Free energy of a lattice gas with plaquette interactions

Each site of the infinite square lattice is empty (0) or occupied (1). Every 2×2 block has Boltzmann weight 1 with no particle or three particles; 2 with one particle; and is otherwise forbidden. Bound κ = lim Z^(1/N), where Z sums these weights on a rectangle of N sites with free boundaries. The free energy per site is −kT ln κ.

Bounds are rounded outwards (lower ones down, upper ones up), and the gaps between them come from the printed numbers.

Let λₙ and μₙ be the growth factors of Z per row on an open strip and on a cylinder, with rows of n sites. Building Z column by column instead uses a matrix S that is symmetric, because the weights are mirror symmetric. Rayleigh's principle for S, with half of a strip as trial vector, gives κ^(n−m) ≥ λₙ/λₘ for odd m < n, and tr Sⁿ gives κⁿ ≤ μₙ for even n (Calkin–Wilf).

Each growth factor is the top eigenvalue of a transfer matrix T. Rows equivalent under spatial symmetry form one class, as do those joined by a slash, which continue alike. Entry (i, j) sums the weights of all rows of class j that can follow one of class i. Rows that are forbidden, or that nothing can follow, are left out.

Strip of 1, on 0, 1: T = [1 1; 1 1], so λ₁ = 2.
Strip of 2, on 00, 01, 11: T = [1 4 0; 2 0 1; 0 2 0] has the characteristic factor x³ − x² − 10x + 2, so λ₂ ≈ 3.6139.
Cylinder of 2, joined both ways round, on 00, 01, 11: T = [1 8 0; 4 0 1; 0 2 0] has the characteristic factor x³ − x² − 34x + 2, so μ₂ ≈ 6.3253.
Strip of 3, on 000, 001, 010/101, 011, 111: T = [1 4 8 0 0; 2 4 0 2 0; 4 0 0 0 1; 0 2 0 1 0; 0 0 2 0 0] maps (43, 27, 23, 8, 6) to (335, 210, 178, 62, 46), so 46/6 ≤ λ₃ ≤ 335/43. Numerically, λ₃ ≈ 7.7724.
Cylinder of 3, on 000, 001: T = [1 12; 4 0], so μ₃ = (1 + √193)/2 ≈ 7.4462.
Strip of 4, on 0000, 0001, 0010, 0011, 0101, 0110, 0111, 1001, 1011, 1111: T = [1 4 8 0 16 0 0 4 0 0; 2 4 8 2 0 0 0 0 4 0; 4 8 0 0 0 0 2 0 0 0; 0 2 0 0 0 2 0 4 0 0; 8 0 0 0 0 0 0 0 0 1; 0 0 0 4 0 0 0 0 0 0; 0 0 2 0 0 0 0 0 1 0; 4 0 0 8 0 0 0 0 0 0; 0 4 0 0 0 0 1 0 0 0; 0 0 0 0 2 0 0 0 0 0] maps (222, 125, 116, 33, 108, 8, 16, 70, 31, 13) to (3658, 2062, 1920, 546, 1789, 132, 263, 1152, 516, 216), so 263/16 ≤ λ₄ ≤ 516/31. Numerically, λ₄ ≈ 16.513.
Cylinder of 4, on 0000, 0001, 0011, 0101, 0111, 1111: T = [1 16 0 32 0 0; 4 16 0 0 4 0; 0 0 8 0 0 0; 16 0 0 0 0 1; 0 4 0 0 1 0; 0 0 0 2 0 0] has the characteristic factor x⁵ − 18x⁴ − 561x³ + 8804x² + 94x − 128, so μ₄ ≈ 26.650.
Cylinder of 6, on 000000, 000001, 000011, 000101, 000111, 001001, 001011, 001111, 010101, 010111, 011011, 011111, 111111: T = [1 24 0 96 0 48 0 0 128 0 0 0 0; 4 48 0 64 4 0 0 0 0 16 0 0 0; 0 0 8 0 0 0 32 0 0 0 0 0 0; 16 64 0 0 0 0 0 0 0 0 0 4 0; 0 4 0 0 0 16 0 0 0 0 4 0 0; 16 0 0 0 32 0 0 0 0 0 0 0 0; 0 0 16 0 0 0 0 4 0 0 0 0 0; 0 0 0 0 0 0 8 0 0 0 0 0 0; 64 0 0 0 0 0 0 0 0 0 0 0 1; 0 16 0 0 0 0 0 0 0 0 0 1 0; 0 0 0 0 8 0 0 0 0 0 0 0 0; 0 0 0 4 0 0 0 0 0 1 0 0 0; 0 0 0 0 0 0 0 0 2 0 0 0 0], so μ₆ ≈ 118.59.

Each eigenvalue lies between a Rayleigh quotient and the largest ratio (Tv)ᵢ/vᵢ of a positive vector (Collatz–Wielandt), and what follows uses those enclosures unrounded, or the exact values. The table skips some odd n, takes the best m, and gives the least gap so far in ln κ over the estimated entropy, Δ ≈ 0.21 per site.
n | m | κ ≥ | κ ≤ | gap/Δ | time
2 | 1 | 1.8069 | 2.5151 | 157% | <0.01 s
3 | 1 | 1.9713 | – | 116% | <0.01 s
4 | 3 | 2.1245 | 2.2721 | 32% | <0.01 s
5 | 3 | 2.1654 | – | 23% | <0.01 s
6 | 3 | 2.1596 | 2.2166 | 11% | <0.01 s
8 | 5 | 2.1687 | 2.1963 | 6.0% | <0.01 s
10 | 5 | 2.1728 | 2.1875 | 3.2% | 0.01 s
12 | 5 | 2.1745 | 2.1833 | 1.9% | 0.04 s
14 | 7 | 2.1754 | 2.1810 | 1.2% | 0.2 s
15 | 13 | 2.1771 | – | 0.85% | 0.1 s
16 | 7 | 2.1761 | 2.1798 | 0.59% | 0.9 s

Parity matters here: λ₅/λ₄ = 2.207 exceeds κ and μ₃^(1/3) = 1.953 is below κ. The trial vector may also weight the states 0, 1 along each side of the strip: (3, 1) lifts √(λ₃/λ₁) from 1.9713 to 2.1567, and (2, 1) lifts √(λ₅/λ₃) from 2.1654 to 2.1733.

Altogether 2.1771 ≤ κ ≤ 2.1798, so 0.7779 ≤ ln κ ≤ 0.7793. With all weights raised to the powers 1 ∓ 0.1, μ₁₆ gives κ ≤ 2.0609 and κ ≤ 2.3091. As ln κ is convex in that power, chords to κ ≥ 2.1771 bound its slope, the mean log weight per site: 0.548 ≤ ⟨ln w⟩ ≤ 0.589. So the entropy has 0.188 ≤ ln κ − ⟨ln w⟩ ≤ 0.232.